Spectral gap of a quantum graph with eleven vertices and 19 wires

The wires are AB, AJ, BC, CJ, DI, EF, FJ of length 1; AG, BE, BI, CD, CH, DG, DH, EH, FK, GI, GJ, IJ of length 2. The Hamiltonian is −d²/dx², with ψ continuous and outgoing slopes that add up to zero at each vertex, so λ₁ = 0. Bound the gap λ₂. Then enclose the next levels.

Bounds are rounded outwards (lower ones down, upper ones up). Percentages and ratios come from the printed bounds.

Cutting FK disconnects the graph, so rearrangement compares it only with an interval of the same length 31 (Nicaise): λ₂ ≥ π²/961 ≥ 0.0102.

From above, take ψ linear on each wire, with A = −1, B = 0, C = 0, D = −2, E = 4, F = 5, G = −3, H = 1, I = −2, J = 0, K = 10.

wire | ℓ | ∫ψ′² | ∫ψ | ∫ψ²
AB | 1 | 1 | −1/2 | 1/3
AG | 2 | 2 | −4 | 26/3
AJ | 1 | 1 | −1/2 | 1/3
BC | 1 | 0 | 0 | 0
BE | 2 | 8 | 4 | 32/3
BI | 2 | 2 | −2 | 8/3
CD | 2 | 2 | −2 | 8/3
CH | 2 | 1/2 | 1 | 2/3
CJ | 1 | 0 | 0 | 0
DG | 2 | 1/2 | −5 | 38/3
DH | 2 | 9/2 | −1 | 2
DI | 1 | 0 | −2 | 4
EF | 1 | 1 | 9/2 | 61/3
EH | 2 | 9/2 | 5 | 14
FJ | 1 | 25 | 5/2 | 25/3
FK | 2 | 25/2 | 15 | 350/3
GI | 2 | 1/2 | −5 | 38/3
GJ | 2 | 9/2 | −3 | 6
IJ | 2 | 2 | −2 | 8/3
all | 31 | 143/2 | 5 | 676/3

With its mean removed, λ₂ ≤ (143/2)/(676/3 − 5²/31) = 13299/41762 ≤ 0.3185.

On all such functions, ∫ψ′² − 0.3∫ψ² has the diagonal (2.1, 2.4, 2.4, 1.8, 1.5, 2.1, 1.2, 0.9, 1.8, 3.3, 0.3) and the off-diagonals −1.05 for ℓ = 1 and −0.6 for ℓ = 2. Of its pivots 2.10, 1.88, 1.81, 1.60, 1.24, 1.21, 0.655, −1.02, 2.65, 4.11, 0.030, one is negative, so these functions' gap exceeds 0.3. The rest of a general ψ vanishes at the vertices, adds its energy without a cross term, and costs at least π²/4. By Cauchy–Schwarz, 1/λ₂ ≤ 1/0.3 + 4/π², so λ₂ ≥ 0.2674. Dividing the wires into equal elements, the same two arguments give:

length | nodes | lower | upper | width/upper | time
1 | 23 | 0.2869 | 0.2956 | 2.9% | 1 ms
1/2 | 54 | 0.2881 | 0.2903 | 0.76% | 3 ms
1/4 | 116 | 0.28844 | 0.28898 | 0.19% | 9 ms
1/8 | 240 | 0.28851 | 0.28866 | 0.052% | 40 ms

On a wire of length ℓ, a solution of energy k² is fixed by its end values, which allows an exact count. The number of levels below k² is Σ⌊kℓ/π⌋ plus the number of negative Gaussian pivots of the vertex matrix with diagonal Σ cot kℓ and off-diagonals −1/sin kℓ.

Here every kℓ is below π, so only the pivots count.

k | pivots, A to K | count
0.53716 | 3.90, 3.46, 3.34, 2.92, 2.25, 2.20, 1.08, −2.50, 4.26, 7.20, 8.2×10⁻⁶ | 1
0.53717 | 3.90, 3.46, 3.34, 2.92, 2.25, 2.20, 1.08, −2.50, 4.26, 7.20, −4.2×10⁻⁵ | 2

The count alone gives 0.288540 ≤ λ₂ ≤ 0.288552, and its lower bound is 28 times the first one.

The same count encloses the next levels, here beside Friedlander's lower bound (nπ/62)² and the levels ((n − 1)π/31)² of an interval, which are no bound in general.

n | Friedlander | interval | lower | upper
3 | 0.0231 | 0.0411 | 0.4151 | 0.4152
4 | 0.0410 | 0.0924 | 0.6327 | 0.6329
5 | 0.0641 | 0.164 | 0.8211 | 0.8213
6 | 0.0924 | 0.257 | 0.9183 | 0.9184
7 | 0.125 | 0.370 | 1.145 | 1.146
8 | 0.164 | 0.503 | 1.285 | 1.286
9 | 0.207 | 0.657 | 1.555 | 1.556
10 | 0.256 | 0.832 | 1.992 | 1.993
11 | 0.310 | 1.03 | 2.467 | 2.468
12 | 0.369 | 1.24 | 2.467 | 2.468